Bounds on the charge dispersion of a superconducting island with Josephson energy −5 cos φ − 0.2 cos 6φ

A superconducting island has H = 4(n − g)² + V in units of its charging energy e²/2C, with V = −5 cos φ − 0.2 cos 6φ. The phase φ has period 2π, and n = −i d/dφ counts Cooper pairs, with no cut-off. The offset charge is g. V has a local minimum of −5.20 at φ = 0; a local minimum of 4.80 at φ = π; local maxima of 4.83 at φ ≈ ±2.90. Bound the charge dispersion, Δ, which is the ground energy at g = ½ minus that at g = 0.

Bounds, including derived ones, are rounded outwards (lower ones down, upper ones up). The relative width of Δ's interval comes from the printed numbers.

Gauging g away makes ψ periodic at g = 0 and antiperiodic at g = ½. Let E₀ be the lowest periodic level, and E₊ and E₋ the lowest even and odd antiperiodic ones, so that Δ = min(E₊, E₋) − E₀. In z = cos φ, V = −6.4z⁶ + 9.6z⁴ − 3.6z² − 5z + 0.2. Each of these states has the sign of a known function G, so μₜ = ∫zᵗ Gψ dφ are moments of a positive measure (Handy and Bessis). Write (H − E)Gh = GR, with primes for d/dz. Then ∫GRψ = 0 for h = zᵗ is their recursion, and their Hankel minors are nonnegative.
For E₀, with G = 1 and μ₀ = 1:
  R = (4z² − 4)h″ + 4zh′ + (−6.4z⁶ + 9.6z⁴ − 3.6z² − 5z + 0.2 − E)h
  −6.4μₜ₊₆ + 9.6μₜ₊₄ − 3.6μₜ₊₂ − 5μₜ₊₁ + [0.2(20t² + 1) − E]μₜ − 4t(t − 1)μₜ₋₂ = 0
  μ₆ = (1 − 5E − 25μ₁ − 18μ₂ + 48μ₄)/32
  μ₇ = (21μ₁ − 5Eμ₁ − 25μ₂ − 18μ₃ + 48μ₅)/32
  μ₈ = (−77 − 15E − 75μ₁ + 108μ₂ − 10Eμ₂ − 50μ₃ + 108μ₄)/64
  μ₄μ₆ − μ₅² = (μ₄ − 5Eμ₄ − 25μ₁μ₄ − 18μ₂μ₄ + 48μ₄² − 32μ₅²)/32 ≥ 0
For E₊, with G = cos(φ/2) and μ₀ = 1:
  R = (4z² − 4)h″ + (8z − 4)h′ + (−6.4z⁶ + 9.6z⁴ − 3.6z² − 5z + 1.2 − E)h
  −6.4μₜ₊₆ + 9.6μₜ₊₄ − 3.6μₜ₊₂ − 5μₜ₊₁ + [0.4(10t² + 10t + 3) − E]μₜ − 4tμₜ₋₁ − 4t(t − 1)μₜ₋₂ = 0
  μ₆ = (6 − 5E − 25μ₁ − 18μ₂ + 48μ₄)/32
  μ₇ = (−20 + 46μ₁ − 5Eμ₁ − 25μ₂ − 18μ₃ + 48μ₅)/32
  μ₈ = (−62 − 15E − 155μ₁ + 198μ₂ − 10Eμ₂ − 50μ₃ + 108μ₄)/64
  μ₄μ₆ − μ₅² = (6μ₄ − 5Eμ₄ − 25μ₁μ₄ − 18μ₂μ₄ + 48μ₄² − 32μ₅²)/32 ≥ 0
For E₋, with G = sin(φ/2) and μ₀ = 1:
  R = (4z² − 4)h″ + (8z + 4)h′ + (−6.4z⁶ + 9.6z⁴ − 3.6z² − 5z + 1.2 − E)h
  −6.4μₜ₊₆ + 9.6μₜ₊₄ − 3.6μₜ₊₂ − 5μₜ₊₁ + [0.4(10t² + 10t + 3) − E]μₜ + 4tμₜ₋₁ − 4t(t − 1)μₜ₋₂ = 0
  μ₆ = (6 − 5E − 25μ₁ − 18μ₂ + 48μ₄)/32
  μ₇ = (20 + 46μ₁ − 5Eμ₁ − 25μ₂ − 18μ₃ + 48μ₅)/32
  μ₈ = (−62 − 15E + 5μ₁ + 198μ₂ − 10Eμ₂ − 50μ₃ + 108μ₄)/64
  μ₄μ₆ − μ₅² = (6μ₄ − 5Eμ₄ − 25μ₁μ₄ − 18μ₂μ₄ + 48μ₄² − 32μ₅²)/32 ≥ 0

An h with R > 0 contradicts this, and so excludes E. For G = 1 and E = −2.155,
  h = z⁸ + 4z⁷ + 4.2z⁶ − 5z⁵ − 7.5z⁴ + 5.4z³ + 36z² + 116.7z + 122.46
  h′ = 8z⁷ + 28z⁶ + 25.2z⁵ − 25z⁴ − 30z³ + 16.2z² + 72z + 116.7
  h″ = 56z⁶ + 168z⁵ + 126z⁴ − 100z³ − 90z² + 32.4z + 72
  R = −6.4z¹⁴ − 25.6z¹³ − 17.28z¹² + 70.4z¹¹ + 84.72z¹⁰ − 101.96z⁹ − 79.165z⁸ + 95.38z⁷ + 4.547z⁶ − 45.395z⁵ + 17.3535z⁴ + 6.997z³ − 3.576z² − 0.2715z + 0.3933
R is positive for −1 < z < 1. As h > 0 too, the local energy E + R/h exceeds E, and E₀ > −2.155 (Barta).
For G = 1 and E = −2.1516,
  h = −z⁸ − 4z⁷ − 4.2z⁶ + 5z⁵ + 7.5z⁴ − 5.4z³ − 36z² − 116.8z − 122.35
  h′ = −8z⁷ − 28z⁶ − 25.2z⁵ + 25z⁴ + 30z³ − 16.2z² − 72z − 116.8
  h″ = −56z⁶ − 168z⁵ − 126z⁴ + 100z³ + 90z² − 32.4z − 72
  R = 6.4z¹⁴ + 25.6z¹³ + 17.28z¹² − 70.4z¹¹ − 84.72z¹⁰ + 101.96z⁹ + 79.1684z⁸ − 94.7264z⁷ − 5.23672z⁶ + 44.418z⁵ − 16.323z⁴ − 6.61864z³ + 3.8024z² − 0.51688z + 0.28174
R is positive for −1 < z < 1, with minimum 0.016 at z ≈ 0.621. Here h < 0, so the local energy E + R/h is below E, and E₀ < −2.1516.
For G = cos(φ/2) and E = −2.078,
  h = z⁸ + 10z⁷ + 20z⁶ − 9.5z⁵ − 31.7z⁴ + 4.7z³ + 70.5z² + 296.2z + 534.1
  h′ = 8z⁷ + 70z⁶ + 120z⁵ − 47.5z⁴ − 126.8z³ + 14.1z² + 141z + 296.2
  h″ = 56z⁶ + 420z⁵ + 600z⁴ − 190z³ − 380.4z² + 28.2z + 141
  R = −6.4z¹⁴ − 64z¹³ − 118.4z¹² + 156.8z¹¹ + 391.28z¹⁰ − 162.28z⁹ − 586.242z⁸ + 324.42z⁷ + 341.74z⁶ − 346.041z⁵ + 0.1474z⁴ + 89.3866z³ − 15.461z² − 6.7564z + 1.9798
R is positive for −1 < z < 1, with minimum 0.079 at z ≈ 0.837. Also h > 0, so E₊ > −2.078.
For G = cos(φ/2) and E = −2.075,
  h = −z⁸ − 20z⁷ − 40z⁶ + 19z⁵ + 62.6z⁴ − 10.3z³ − 135.5z² − 573.4z − 1030.7
  h′ = −8z⁷ − 140z⁶ − 240z⁵ + 95z⁴ + 250.4z³ − 30.9z² − 271z − 573.4
  h″ = −56z⁶ − 840z⁵ − 1200z⁴ + 380z³ + 751.2z² − 61.8z − 271
  R = 6.4z¹⁴ + 128z¹³ + 246.4z¹² − 313.6z¹¹ − 781.04z¹⁰ + 325.32z⁹ + 1420.885z⁸ − 811.02z⁷ − 1091.68z⁶ + 881.665z⁵ + 277.595z⁴ − 307.9925z³ + 0.5575z² + 19.615z + 2.0575
R is positive for −1 < z < 1, with minimum 0.21 at z ≈ 0.547. Here h < 0, so the local energy E + R/h is below E, and E₊ < −2.075.
Together these prove 0.0736 < E₊ − E₀ < 0.08. The table has the best bounds found as more moments are used, each with an exactly checked h. Diagonalization guides the search for E.

moments up to | E₀ | E₊ | E₋ | Δ | seconds
z⁶ | [−5.3, 4.9] | [−4.3, 5.9] | [−4.3, 5.9] | ≤ 11.2 | 0.09
z⁸ | [−2.48, −1.91] | [−2.29, −1.86] | [2.09, 2.73] | ≤ 0.62 | 0.1
z¹⁰ | [−2.36, −1.95] | [−2.27, −1.87] | [2.30, 2.69] | ≤ 0.49 | 0.1
z¹² | [−2.22, −2.09] | [−2.097, −2.051] | [2.43, 2.541] | ≤ 0.169 | 0.1
z¹⁶ | [−2.15338, −2.15308] | [−2.07662, −2.07634] | [2.49567, 2.49594] | [0.07646, 0.07704] | 0.2
z²⁰ | [−2.15322768, −2.15322730] | [−2.07648211, −2.07648201] | [2.49580589, 2.49580611] | [0.07674519, 0.07674567] | 0.4

The last interval for Δ has a width of 6.3×10⁻⁶ times its midpoint. At g = ½ the ground state is even about φ = 0 in this gauge, and the first excitation energy lies in [4.57228790, 4.57228822].

The same method gives Δ as the capacitance is scaled, with V and the unit of energy kept.

factor | Δ
0.5 | [0.52828, 0.52857]
1 | [0.07674519, 0.07674567]
2 | [0.0049804, 0.0049832]
3 | [0.000616673, 0.000616769]